Weighted cluster bounds for the spinless model with two repulsions on the three-leg ladder at n = 1/2

Spinless fermions move on an infinite one-dimensional lattice with sites A, B and C in each cell. Each cell's bonds, with the far end's cell offset in brackets, are of four types:
  α (legs): A–A(1), C–C(1), with t = 1, V = 1
  β (legs): B–B(1), with t = 1, V = 1
  γ (rungs): A–B, B–C, with t = 1.5, V = 1
  δ (farther pairs): A–B(1), B–A(1), B–C(1), C–B(1), with t = 0, V = 0.5
Coordination numbers are 5 for A and C, and 8 for B.

  H = Σ_bonds [−t T_ij + V q_i q_j],

with T_ij = c†_i c_j + h.c. and q_i = n_i − ½. There are n = 1/2 fermions per site, or 3/2 per cell, and e is the ground-state energy per site. How well do clusters of 2 to 14 sites bound e from below?

Bounds are rounded outwards (lower ones down, upper ones up), and a tiny safety margin can shift even round values. Unless stated otherwise, gaps and percentages come from the printed numbers.

Single bonds. First write H as a sum of two-site operators h.
  α, 2 per cell (1 = A, 2 = A): h = −T_12 + q_1 q_2. With N = 0 to 2 fermions the lowest levels are 0.25, −1.25 and 0.25.
  β, 1 per cell (1 = B, 2 = B): the same h as α.
  γ, 2 per cell (1 = A, 2 = B): h = −1.5 T_12 + q_1 q_2. The levels are 0.25, −1.75 and 0.25.
  δ, 4 per cell (1 = A, 2 = B): h = 0.5 q_1 q_2. The levels are 0.125, −0.125 and 0.125.
The minima add, so e ≥ [2 × (−1.25) − 1.25 + 2 × (−1.75) + 4 × (−0.125)]/3 ≥ −2.5834.

Upper bounds come from trial states. Uncorrelated sites, filled at random, have energy 0. A Hartree–Fock state with about equal densities on equivalent sites gives e ≤ −1.0204. Matrix-product states of bond dimension 16, 40 and 100 give e ≤ −1.0284, −1.0290 and −1.0291. A gap is the distance from a lower bound to −1.0291, relative to the energy 1.0291 gained over the uncorrelated sites.

Anderson's clusters. Averaging a ground state over the lattice's symmetries keeps its energy and gives equivalent terms equal means. The equivalent sites are A ~ C. So if a cluster operator h has the same total coefficient, for each type of term, as one cell of H, then 3e = ⟨h⟩, which is at least the lowest level λ of h over all sectors of particle number. Particle–hole symmetry makes a chemical potential unnecessary. A cluster's means refer to the lowest state of h, or to a mixture if there are several. Several clusters (I, II, …) may share h, and then their λ add. In equal sharing, each of them counts once for every symmetric copy that it has per cell. The table gives the lower bound on e when each total is shared equally, and when the shares are optimized. Sites are named by position, so B1 is site B of cell 1.
row | sites | shape | bonds | largest sector | equal weights | optimized | gap | seconds
(a) | A0 B0 A1; A0 B0 B1 | triangle; triangle | 1α 1γ 1δ; 1β 1γ 1δ | 3 | −1.6582 | −1.6255 | 58% | <0.1
(b) | A0 B0 A1 B1 | complete graph | 1α 1β 2γ 2δ | 6 | −1.2501 | −1.2501 | 21% | <0.1
(c) | A0 B0 C0 A1 B1 | five triangles | 1α 1β 3γ 3δ | 10 | −1.4100 | −1.2501 | 21% | <0.1
(d) | A0 B0 A1 B1 A2 | five triangles | 2α 1β 2γ 3δ | 10 | −1.3086 | −1.2075 | 17% | <0.1
(e) | A0 B0 C0 A1 B1 C1 | eight triangles | 2α 1β 4γ 4δ | 20 | −1.2501 | −1.2501 | 21% | <0.1
(f) | A0 B0 A1 B1 A2 B2 | eight triangles | 2α 2β 3γ 4δ | 20 | −1.2111 | −1.1973 | 16% | <0.1
(g) | A0 B0 C0 A1 B1 C1 B2 | ten triangles | 2α 2β 4γ 6δ | 35 | −1.2910 | −1.1943 | 16% | 0.1
(h) | A0 B0 A1 B1 C1 A2 B2 | ten triangles | 2α 2β 4γ 6δ | 35 | −1.2660 | −1.1413 | 11% | 0.1
(i) | A0 B0 C0 A1 B1 C1 A2 B2 | 13 triangles | 3α 2β 5γ 7δ | 70 | −1.1756 | −1.1103 | 7.9% | 0.4
(j) | A0 B0 A1 B1 A2 B2 A3 B3 | twelve triangles | 3α 3β 4γ 6δ | 70 | −1.2049 | −1.1952 | 16% | 0.2
(k) | A0 B0 C0 A1 B1 C1 A2 B2 C2 | 16 triangles | 4α 2β 6γ 8δ | 126 | −1.0931 | −1.0583 | 2.8% | 0.1
(l) | A0 B0 C0 A1 B1 C1 A2 B2 C2 B3 | 18 triangles | 4α 3β 6γ 10δ | 252 | −1.1214 | −1.0583 | 2.8% | 0.6
(m) | A0 B0 C0 A1 B1 C1 A2 B2 C2 A3 B3 C3 | 24 triangles | 6α 3β 8γ 12δ | 924 | −1.0929 | −1.0571 | 2.7% | 0.9
(n) | A0 B0 C0 A1 B1 C1 A2 B2 C2 A3 B3 C3 A4 B4 | 29 triangles | 7α 4β 9γ 15δ | 3432 | −1.0919 | −1.0510 | 2.1% | 20
With equal weights (c), (d), (g), (h) and (l) each lose to some smaller cluster. Optimized, (k) with 9 sites beats every equal-weight row.

Number the sites as listed, from 1. Row (a) has bonds α 13, γ 12, δ 23 in I and β 23, γ 12, δ 13 in II. Its optimized weights round to
  h on I = −2 T_13 − 2.08 T_12 + 2 q_1 q_3 + 1.08 q_1 q_2 + 1.19 q_2 q_3.
  h on II = −T_23 − 0.92 T_12 + q_2 q_3 + 0.92 q_1 q_2 + 0.81 q_1 q_3.
With 0, 1, 2, … fermions the lowest levels are about 1.07, −3.276, −3.276, 1.07 on I; 0.68, −1.600, −1.600, 0.68 on II. The proved minima give e ≥ [−3.2762 − 1.6003]/3 = −1.6255.

Row (d) has bonds α 13 35, β 24, γ 12 34, δ 14 23 45. Its optimized weights round to
  h = −1.74 T_13 − 0.26 T_35 − T_24 − 0.77 T_12 − 2.23 T_34 + 0.72 q_1 q_3 + 1.28 q_3 q_5 + q_2 q_4 + 0.84 q_1 q_2 + 1.16 q_3 q_4 + 0.47 q_1 q_4 + 0.63 q_2 q_3 + 0.9 q_4 q_5.
The levels are about 1.75, −3.02, −3.623, −3.623, −3.02, 1.75. The proved minimum gives e ≥ −3.6226/3 ≥ −1.2076. A separate certificate, not shown, has less rounded coefficients, and its own minimum over all particle numbers gives −1.2075.

Row (f) has bonds α 13 35, β 24 46, γ 12 34 56, δ 14 23 36 45. Its optimized weights round to
  h = −2(T_13 + T_35)/2 − (T_24 + T_46)/2 − 1.22(T_12 + T_56)/2 − 1.78 T_34 + 2(q_1 q_3 + q_3 q_5)/2 + (q_2 q_4 + q_4 q_6)/2 − 1.13(q_1 q_2 + q_5 q_6)/2 + 3.13 q_3 q_4 + 1.2(q_1 q_4 + q_4 q_5)/2 + 0.8(q_2 q_3 + q_3 q_6)/2.
The levels are about 1.75, −3.19, −3.566, −3.593, −3.566, −3.19, 1.75. The proved minimum gives e ≥ −3.5928/3 = −1.1976. A separate certificate with less rounded coefficients gives −1.1973.

Row (k) has bonds α 14 36 47 69, β 25 58, γ 12 23 45 56 78 89, δ 15 24 26 35 48 57 59 68. In its certificate, h is the sum over rows of the coefficient times the average of the operators.
operators | equal share | mean at equal shares (uncertified) | optimized coefficient, rounded
T_ij on γ bonds, total −3:
  T_12, T_23, T_78, T_89 | 2/3 | 0.38 | −1.18
  T_45, T_56 | 1/3 | 0.01 | −1.82
q_i q_j on γ bonds, total 2:
  q_1 q_2, q_2 q_3, q_7 q_8, q_8 q_9 | 2/3 | −0.06 | 0.36
  q_4 q_5, q_5 q_6 | 1/3 | −0.01 | 1.64
q_i q_j on δ bonds, total 2:
  q_1 q_5, q_3 q_5, q_5 q_7, q_5 q_9 | 1/2 | 0.02 | 1.56
  q_2 q_4, q_2 q_6, q_4 q_8, q_6 q_8 | 1/2 | 0.01 | 0.44
The terms that leave no choice add −2(T_14 + T_36 + T_47 + T_69)/4 − (T_25 + T_58)/2 + 2(q_1 q_4 + q_3 q_6 + q_4 q_7 + q_6 q_9)/4 + (q_2 q_5 + q_5 q_8)/2.
The levels are about 1.75, −1.42, −2.54, −3.04, −3.175, −3.175, −3.04, −2.54, −1.42, 1.75. The proved minimum gives e ≥ −3.1754/3 ≥ −1.0585. A separate certificate with less rounded coefficients gives −1.0583. Equal weights let ⟨T_12⟩ exceed ⟨T_45⟩ by 0.37, and the optimum brings both to about 0.69.

Reweighting (k) gains 0.0348, or 54% of its gap at equal weights. By the unrounded bounds of separate runs, reweighting only T_ij gives 78% of that gain and only q_i q_j gives 51%.

The gap 0.0292 of (k) splits among the terms of H by the difference of their uncertified means:
term | coefficient per site | mean in the bound | in the best trial state | part of the gap
T_ij on α bonds | −2/3 | 0.37136 | 0.32985 | 0.0277
T_ij on β bonds | −1/3 | −0.02165 | −0.02441 | 0.0009
T_ij on γ bonds | −1 | 0.69201 | 0.69863 | −0.0066
q_i q_j on α bonds | 2/3 | −0.06074 | −0.04775 | 0.0087
q_i q_j on β bonds | 1/3 | −0.01515 | −0.01062 | 0.0015
q_i q_j on γ bonds | 2/3 | −0.13673 | −0.13666 | 0.00005
q_i q_j on δ bonds | 2/3 | 0.01625 | 0.01155 | −0.0031

Result: −1.0510 ≤ e ≤ −1.0291, a gap of 2.1%. The lower bound comes from row (n), by a separate certificate that is not shown.